Frustrating spins 1 and 5/2 on a ring of 7

Sites 1, 2, 7 have spin s = 1; sites 3, 4, 5, 6 have spin s = 5/2. H = Σ J Sᵢ·Sⱼ over 7 bonds:
J = 3 on 3–4, 5–6
J = 1 on 1–2, 1–7, 2–3, 6–7
J = x on 4–5
As x rises from 0, bound the first point x* at which the ground state's total spin changes.

Bounds are rounded outwards (lower ones down, upper ones up), and the intercepts and slopes of the states' lines are rounded up. Percentages come from the printed bounds.

Write H = A + xB. For x ≤ 0, Lieb–Mattis applies to the sublattices {1,3,6} and {2,4,5,7}, of spins 1 + 2×5/2 = 6 and 2×1 + 2×5/2 = 7, so S = 1. Let E be the lowest energy with S = 1, and F that of the other 13 sectors. Certified diagonalization (0.6 s) gives, at x = 0:
S | multiplets | energy ≥ | slope ⟨B⟩ ≤
0 | 117 | −57.542 | −2.104
1 | 330 | −58.263 | 1.706
2 | 486 | −56.674 | 1.827
3 | 567 | −54.195 | 1.782
4 | 571 | −49.922 | 3.257
The 9 sectors left out have energy ≥ −45.461.

Split B into solvable pieces:
  S₄·S₅ ≥ −(5/2)×(5/2 + 1) = −8.75
So B ≥ −8.75. By Weyl, F ≥ −57.542 − 8.75x while E's state at x = 0 gives E ≤ −58.262 + 1.706x, so x* ≥ 0.72/10.456 ≥ 0.0688.

E and F are concave, so they lie above their chords and below their states' lines ⟨A⟩ + x⟨B⟩. The spin holds while one of E's lines is under F's chords, and has changed once one of F's lines is under E's chords. A coarse scan first finds the spin changed at x = 0.5, so start there.
x = 0.5: E ≥ −58.5 with line −57.147 − 2.703x, and F ≥ −59.267 (S = 0) with line −57.048 − 4.435x.
  −58.262 + 1.706x minus F's chord is −0.72 at 0 and 1.858 at 0.5, so x* ≥ 0.5×0.72/2.578 ≥ 0.13.
  −57.048 − 4.435x minus E's chord is 1.215 at 0 and −0.7655 at 0.5, so x* ≤ 0.5×1.215/1.9805 ≤ 0.31.
x = 0.2: E ≥ −58.085 with line −58.086 + 0.01x, and F ≥ −58.091 (S = 0) with line −57.429 − 3.304x.
  −58.086 + 0.01x minus F's chord is −0.544 at 0 and 0.007 at 0.2, so x* ≥ 0.2×0.544/0.551 ≥ 0.1974.
  −57.429 − 3.304x minus E's chord is 0.834 at 0 and −0.0048 at 0.2, so x* ≤ 0.2×0.834/0.8388 ≤ 0.1989.
x = 0.198: E ≥ −58.0843 with line −58.0899 + 0.0284x, and F ≥ −58.0836 (S = 0) with line −57.4311 − 3.2948x.
  [0, 0.198] is safe: at worst, at 0.198, −58.0842 < −58.0836.
  −58.0899 + 0.0284x minus F's chord is −0.0006768 at 0.198 and 0.00678 at 0.2, so x* ≥ 0.198 + 0.002×0.0006768/0.0074568 ≥ 0.1981.
  −57.4311 − 3.2948x minus E's chord is 0.0008296 at 0.198 and −0.00506 at 0.2, so x* ≤ 0.198 + 0.002×0.0008296/0.0058896 ≤ 0.1983.

So 0.1981 ≤ x* ≤ 0.1983. The width is 0.10% of the lower end, and Weyl's bound reached 35% of that end. To first order in x, S = 0 would cross at (−57.542 + 58.263)/(1.706 + 2.104) ≈ 0.189. Classical spins start to cant near 0.0550. Further diagonalization finds a ground state with S = 0 at x = 0.199, 0.5, 1, 1.5, 2, 3, 5 and 10.